Masses 1, 2, 2 and 2 with charges 1, 2, 2 and 3 in a 2D trap, at coupling 0.2

In the 2D continuum (ħ = 1), with no exchange symmetry imposed,
H = p₁²/2 + p₂²/4 + p₃²/4 + p₄²/4 + r₁²/2 + r₂² + r₃² + 3r₄²/2 + 0.4/r₁₂ + 0.4/r₁₃ + 0.6/r₁₄ + 0.8/r₂₃ + 1.2/r₂₄ + 1.2/r₃₄.
Bound the lowest energy E.

Final and intermediate bounds are rounded outwards (lower ones down, upper ones up), with their coefficients rounded in the safe direction. Gaps come from the printed bounds.

1. No repulsion. Dropping the positive repulsion leaves independent oscillators, so E ≥ (1 + 1 + 1 + √6/2) ≥ 4.224.

2. Tangents. By convexity in r², g/r ≥ 3g/(2d) − gr²/(2d³):
d = 1.5: 0.4/r₁₂ ≥ 0.4 − 0.119r₁₂²/2
d = 1.5: 0.4/r₁₃ ≥ 0.4 − 0.119r₁₃²/2
d = 1.5: 0.6/r₁₄ ≥ 0.6 − 0.178r₁₄²/2
d = 1.3: 0.8/r₂₃ ≥ 0.9230 − 0.365r₂₃²/2
d = 1.3: 1.2/r₂₄ ≥ 1.3846 − 0.547r₂₄²/2
d = 1.3: 1.2/r₃₄ ≥ 1.3846 − 0.547r₃₄²/2
The potential is then at least 5.0922 + Σ Kᵢⱼrᵢ·rⱼ/2, with K = [0.584, 0.119, 0.119, 0.178; 0.119, 0.969, 0.365, 0.547; 0.119, 0.365, 0.969, 0.547; 0.178, 0.547, 0.547, 1.728].

3. A sum of squares. For symmetric B and the mass matrix M, Σ ‖(∇ⱼ + (Br)ⱼ)ψ‖²/(2mⱼ) ≥ 0 says that the kinetic energy plus r·BM⁻¹Br/2 is at least Σ Bᵢᵢ/mᵢ. B = [0.74, 0.07, 0.07, 0.1; 0.07, 1.31, 0.23, 0.32; 0.07, 0.23, 1.31, 0.32; 0.1, 0.32, 0.32, 1.78] leaves
K − BM⁻¹B = [0.0265, −0.0027, −0.0027, −0.0074; −0.0027, 0.0284, 0.0076, 0.0088; −0.0027, 0.0076, 0.0284, 0.0088; −0.0074, 0.0088, 0.0088, 0.0314],
which is diagonally dominant, hence nonnegative. Dropping it, E ≥ 5.0922 + (0.74 + 1.31/2 + 1.31/2 + 1.78/2) ≥ 8.032.

4. A Gaussian trial state. In exp(−r·Cr/20), ⟨pᵢ²⟩ = Cᵢᵢ/10, and each Cartesian component has the covariance 5C⁻¹. A component of rᵢⱼ has the variance σ² = 5(C⁻¹ᵢᵢ + C⁻¹ⱼⱼ − 2C⁻¹ᵢⱼ), and ⟨1/rᵢⱼ⟩ = √(π/2)/σ. Take C = [6, 1, 1, 2; 1, 11, 3, 4; 1, 3, 11, 4; 2, 4, 4, 16], whose leading minors are 6, 65, 656, 8768, with C⁻¹ = [1536, −64, −64, −160; −64, 916, −180, −176; −64, −180, 916, −176; −160, −176, −176, 656]/8768.
Kinetic energy: 0.05(6 + 11/2 + 11/2 + 16/2) = 1.25
Trap: 5(1536 + 2·916 + 2·916 + 3·656)/8768 ≤ 4.0876
Repulsion: √(876.8π)·(0.4/√2580 + 0.4/√2580 + 0.6/√2512 + 0.8/√2192 + 1.2/√1924 + 1.2/√1924) ≤ 5.2234
So E ≤ 1.25 + 4.0876 + 5.2234 = 10.561.

Result: 8.032 ≤ E ≤ 10.561. The gap is 39.9% of the trial energy's rise above step 1, 6.337.

Second case. With no exchange symmetry imposed,
H = p₁²/2 + p₂²/4 + p₃²/4 + p₄²/4 + r₁²/2 + r₂² + r₃² + 3r₄²/2 + 1/r₁₂ + 1/r₁₃ + 1.5/r₁₄ + 2/r₂₃ + 3/r₂₄ + 3/r₃₄.

1. No repulsion. Dropping the positive repulsion leaves independent oscillators, so E ≥ (1 + 1 + 1 + √6/2) ≥ 4.22.

2. Tangents. By convexity in r², g/r ≥ 3g/(2d) − gr²/(2d³):
d = 1.8: 1/r₁₂ ≥ 0.833 − 0.172r₁₂²/2
d = 2: 1/r₁₃ ≥ 0.75 − 0.125r₁₃²/2
d = 1.7: 1.5/r₁₄ ≥ 1.323 − 0.306r₁₄²/2
d = 1.7: 2/r₂₃ ≥ 1.764 − 0.408r₂₃²/2
d = 1.6: 3/r₂₄ ≥ 2.812 − 0.733r₂₄²/2
d = 1.6: 3/r₃₄ ≥ 2.812 − 0.733r₃₄²/2
The potential is then at least 10.294 + Σ Kᵢⱼrᵢ·rⱼ/2, with K = [0.397, 0.172, 0.125, 0.306; 0.172, 0.687, 0.408, 0.733; 0.125, 0.408, 0.734, 0.733; 0.306, 0.733, 0.733, 1.228].

3. A sum of squares. B = [0.6, 0.1, 0.05, 0.21; 0.1, 0.98, 0.24, 0.56; 0.05, 0.24, 1.03, 0.56; 0.21, 0.56, 0.56, 1.31] leaves
K − BM⁻¹B = [0.0087, −0.0018, −0.00155, 0.00045; −0.0018, 0.0112, 0.005, 0.0036; −0.00155, 0.005, 0.01545, 0.0001; 0.00045, 0.0036, 0.0001, 0.01225],
which is diagonally dominant, hence nonnegative. Dropping it, E ≥ 10.294 + (0.6 + 0.98/2 + 1.03/2 + 1.31/2) ≥ 12.55.

4. A Gaussian trial state. Take C = [5, 1, 1, 2; 1, 9, 4, 5; 1, 4, 9, 5; 2, 5, 5, 13], whose leading minors are 5, 44, 315, 2785, with C⁻¹ = [595, −15, −15, −80; −15, 431, −126, −115; −15, −126, 431, −115; −80, −115, −115, 315]/2785.
Kinetic energy: 0.05(5 + 9/2 + 9/2 + 13/2) = 1.025
Trap: 5(595 + 2·431 + 2·431 + 3·315)/2785 ≤ 5.860
Repulsion: √(278.5π)·(1/√1056 + 1/√1056 + 1.5/√1070 + 2/√1114 + 3/√976 + 3/√976) ≤ 10.631
So E ≤ 1.025 + 5.860 + 10.631 ≤ 17.52.

Result: 12.55 ≤ E ≤ 17.52. The gap is 37.4% of the trial energy's rise above step 1, 13.3.